A four-state model of the kinetic energy of H₃SiLi, bounded by hand

H₃SiLi has Si–Li in that order along the threefold axis z, and one H in the yz plane. It has Si–H = 1.51 Å, Si–Li = 2.47 Å and ∠HSiLi = 116°. Take the Coulomb Hamiltonian Ĥ of 8 electrons (12 more are frozen) in 8 orbitals: 5a₁² 2e⁴ 6a₁² of Hartree–Fock (RHF) in cc-pVDZ, and the span of their 4 most occupied MP2 natural virtuals. A is the kinetic energy, ½Σp² over the 8 active electrons (in Eh).

Keep only the RHF determinant Φ and the normalized parts 6a₁² → 3e² of ĤΦ, 6a₁ → 7a₁ of AΦ and 2e² → 3e² of ĤΦ. In that order, rounding defines a finite model. With rows separated by semicolons, the energy above Φ's, in 0.01 Eh, is
H = [0, 7, 0, 9; 7, 73, 4, 2; 0, 4, 42, 0; 9, 2, 0, 103],
and A = 6.7191 + 0.01B, with
B = [0, 0, 106, 0; 0, 79, 0, 0; 106, 0, 86, 0; 0, 0, 0, 86].
Enclose ⟨B⟩ in the lowest eigenvector ψ of H, whose eigenvalue is E₀. Bounds are rounded outwards.

The bounds on s² and 2sΔ, and the second proof's energy U, are rounded up before they are used. Widths and the percentage come from the printed numbers.

Without its first row and column, H has Gershgorin discs that start at 73 − 4 − 2 = 67, 42 − 4 = 38 and 103 − 2 = 101. By interlacing, its second eigenvalue is at least β = 38. The discs of B give −106 ≤ B ≤ 192. A trial vector with mean energy U and variance σ² is within an angle of ψ whose sine s obeys s² ≤ σ²/(σ² + (β − U)²). If B has mean b and variance Δ² in it, splitting ψ along and across it gives b − 2sΔ − s²(b + 106) ≤ ⟨B⟩ ≤ b + 2sΔ + s²(192 − b).

Φ itself has U = b = 0, σ² = 7² + 9² = 130 and Δ² = 106² = 11236. So s² ≤ 130/(130 + 38²) ≈ 0.0826, 2sΔ ≤ 61.0, and ⟨B⟩ lies in [−70, 77].

First-order perturbation theory gives (1, −7/73, 0/42, −9/103), and 20 times that rounds to v = (20, −2, 0, −2). Then v·v = 408, Hv = (−32, −10, −8, −30) and Bv = (0, −158, 2120, −172), so U = −560/408 ≈ −1.37255, σ² = 2088/408 − U² ≈ 3.2338, b = 660/408 ≈ 1.618 and Δ² = 4548948/408 − b² ≈ 11150. So s² ≤ 3.2338/(3.2338 + 39.373²) ≈ 0.00209, 2sΔ ≤ 9.66, and ⟨B⟩ lies in [−9, 12].

Correcting each entry but the first by its residual over H_ii − U gives (20, −2 + 12.7/74.4, 8/43.4, −2 + 32.7/104.4), and 5 times that rounds to v = (100, −9, 1, −8). Then v·v = 10146, Hv = (−135, 31, 6, 58) and Bv = (106, −711, 10686, −688), so U = −14237/10146 ≈ −1.403213, σ² = 22586/10146 − U² ≈ 0.25709, b = 33189/10146 ≈ 3.271 and Δ² = 115180697/10146 − b² ≈ 11340. So s² ≤ 0.25709/(0.25709 + 39.403²) ≈ 0.000166, 2sΔ ≤ 2.75, and ⟨B⟩ lies in [0.5, 6.1].

A second proof needs no gap. If H + λB − L is positive, its mean in ψ gives λ⟨B⟩ ≥ L − E₀ ≥ L − U, with U = −1.4032 from the last v. Each L is just under the lowest eigenvalue of H + λB, found numerically, at the best of 12 round λ of each sign. For λ = 0.005 and L = −1.3971 that matrix is [1.3971, 7, 0.53, 9; 7, 74.7921, 4, 2; 0.53, 4, 43.8271, 0; 9, 2, 0, 104.8271]. Eliminating from the last row up, exactly but shown rounded, leaves [0.6244, 6.82829, 0.53; 6.82829, 74.75394, 4; 0.53, 4, 43.8271], then [0.61799, 6.77992; 6.77992, 74.38887], and finally 0.61799 − 6.77992²/74.38887 ≈ 6×10⁻⁵. All pivots are positive, so ⟨B⟩ ≥ (−1.3971 + 1.4032)/0.005 = 1.22.

For λ = −0.002 and L = −1.413 that matrix is [1.413, 7, −0.212, 9; 7, 74.255, 4, 2; −0.212, 4, 43.241, 0; 9, 2, 0, 104.241]. Eliminating from the last row up, exactly but shown rounded, leaves [0.63595, 6.82732, −0.212; 6.82732, 74.21663, 4; −0.212, 4, 43.241], then [0.63492, 6.84693; 6.84693, 73.84661], and finally 0.63492 − 6.84693²/73.84661 ≈ 8×10⁻⁵. All pivots are positive, so ⟨B⟩ ≤ (−1.413 + 1.4032)/(−0.002) = 4.9.

The second proof's interval is 1.5 times narrower than the first proof's best. Together they put ⟨B⟩ in [1.22, 4.9], and this model's ⟨A⟩ in [6.7313, 6.7681] Eh. Diagonalization (uncertified) gives E₀ = −1.4058, a second eigenvalue of 41.5 against β = 38, and ⟨B⟩ = 3.047, of whose size the width is 121%. With all ¹A′ states of these orbitals, ⟨A⟩ would be 6.795; the bounds cover neither the truncation nor the rounding.